The saturation field of the spin-½ Heisenberg J₁–J₄ chain

Each site n ∈ ℤ has a spin Sₙ of length ½ (ħ = 1), and

H = H₀ − h Sᶻ_total, with H₀ = Σₙ [Sₙ·Sₙ₊₁ + Sₙ·Sₙ₊₄].

Bracket h_sat, the least h at which the polarized state is a ground state.

Upper bounds are rounded up.

The polarized state has ⟨H₀⟩ = 0.5 per site. A magnon (one spin lowered by a step) of momentum k costs h + T(k), with T(k) = −2 + cos k + cos 4k.

With u = cos k, h + T = h + 8u⁴ − 8u² + u − 1. This is h at k = 0 and h − 2 at k = π. Over all k, the largest root in h occurs at k ≈ 0.764π. Below it a magnon lowers the energy, so h_sat ≥ h₁ ≈ 3.722096.

For each spin let ν = ½ − Sᶻ and β = S⁺. Then, summing the quadratic form over sites, H = const + β†(h + T)β + V, with

V = Σₙ [νₙνₙ₊₁ + νₙνₙ₊₄].

Every part is nonnegative at h₁, so h_sat = h₁ exactly.

For comparison, H is the sum of the translates of

K = (1/4) (S₁·S₂ + S₂·S₃ + S₃·S₄ + S₄·S₅) + S₁·S₅ − h[(1/5) (Sᶻ₁ + Sᶻ₂ + Sᶻ₃ + Sᶻ₄ + Sᶻ₅)],

whose polarized state lies below all its states with 1, 2, 3 and 4 magnons beyond h ≈ 5.713, 3.781, 2.521 and 1.428 respectively (no larger number needs more than the highest of these), so h_sat ≤ 5.713. Adding to K the best terms that cancel between translates gives 3.72210.

With coupling g on Sₙ·Sₙ₊₄, the cluster S₁…S₇ confirms each h₁ as h_sat to 0.00001:

g | h₁ | reached at
−1 | 2 | k = π
0.25 | (25 + 5√5)/16 ≈ 2.2613 | k ≈ 0.800π
0.5 | 2.7360 | k ≈ 0.776π
1.5 | 4.7172 | k ≈ 0.759π
2 | 5.7148 | k ≈ 0.757π
3 | 7.7122 | k ≈ 0.755π